Saturation field of competing exchange on a bond-depleted triangular lattice, J = (1, −3, 0.8)

Spins 1/2 sit on an infinite triangular lattice with 1/4 of its bonds removed. Its 2D cell has four sites (A1, A2, B1, B2), and B1(0,−1) is B1 shifted by (0,−1) cells. Each cell's nine bonds form three symmetry classes:
class 1, J₁ = 1: A1–A2 (making dimers)
class 2, J₂ = −3: A1–B1, A1–B2, A2–B1, A2–B2 (making squares)
class 3, J₃ = 0.8: A1–B1(0,−1), A1–B2(−1,1), A2–B1(1,−1), A2–B2(0,1) (making squares)
H = Σ J Sᵢ·Sⱼ − h Σ Sᶻᵢ counts each bond once, with ħ = 1. Bound h*, the least h at which the fully polarized state is a ground state.

Bounds are rounded outwards (lower ones down, upper ones up), and a tiny safety margin can shift even round values. Gaps come from the printed bounds.

Let p₁, p₂, p₃ average the singlet projector Π = 1/4 − S·S by class, and n average ν = 1/2 − Sᶻ. A cell's energy exceeds the polarized state's by −p₁ + 12p₂ − 3.2 p₃ + 4hn. Since 0 ≤ Πᵢⱼ ≤ νᵢ + νⱼ, and the antiferromagnetic couplings sum to 2.6 at A1 and 1.6 at B1, h* ≤ 2.6.

Give a magnon, or one flipped spin, the amplitudes u = 1, 1, 1, 1 on A1, A2, B1, B2, changing sign with each step along the second axis. A bond's Π is then (Δu)²/2, and by class Σ(Δu)² is 0, 0 and 4 × 2² = 16. So h* ≥ (0.8 × 16)/(2 × 4) = 8/5 = 1.6.

A search for compact bound states of two, three or four magnons found none that beats one magnon.

Spread the coefficients of −p₁ + 12p₂ − 3.2 p₃ + 4hn over a cluster to make an operator W, perhaps with added terms whose weights cancel over equivalent places. If W ≥ 0, then summing its symmetry copies shows that no state lies below the polarized one, so h* ≤ h. Here is one of 12 clusters tried with tuned weights, the best trade-off of bound and simplicity in its size range:
I, a square with two of its eight neighbours: A1, B2, A2(0,−1), B1(0,−1), A2, A1(0,−1)
The table has the best h at which a search by Newton's method certified each, to 0.001, with the number of free weights in brackets.
cluster | sites | equal weights | tuned weights | added pair terms | added three-site terms | gap relative to 1.600 | seconds
I | 6 | 2.001 | 1.601 (2) | 1.601 (4) | 1.601 (5) | 0.063% | 0.9

At h = 1.61, number the sites of I from 1 to 6 and share out these weights evenly:
Π, class 1, total −1: −1 over 1–5, 3–6
Π, class 2, total 12: 6 over 1–2, 3–4; 6 over 2–5, 4–6
Π, class 3, total −3.2: −3.2 over 1–4, 2–3
ν, A sites, total 3.22: 3.22 over 1, 3; 0 over 5, 6
ν, B sites, total 3.22: 3.22 over 2, 4
With 1 to 6 flipped spins, W's lowest levels are 0.0066, 0.22, 0.61, 1.3, 3.6, 6.4. Interval Cholesky factorization proves W ≥ 0.0066 outside the polarized state, where it vanishes, so h* ≤ 1.61. The table's 1.601 comes from a separate certificate at that h, with the weights tuned to seven decimals.

The best upper bound is the table's entry for I with tuned weights, whose certificate isn't printed. So 1.600 ≤ h* ≤ 1.601. The two sides are only 0.001 apart.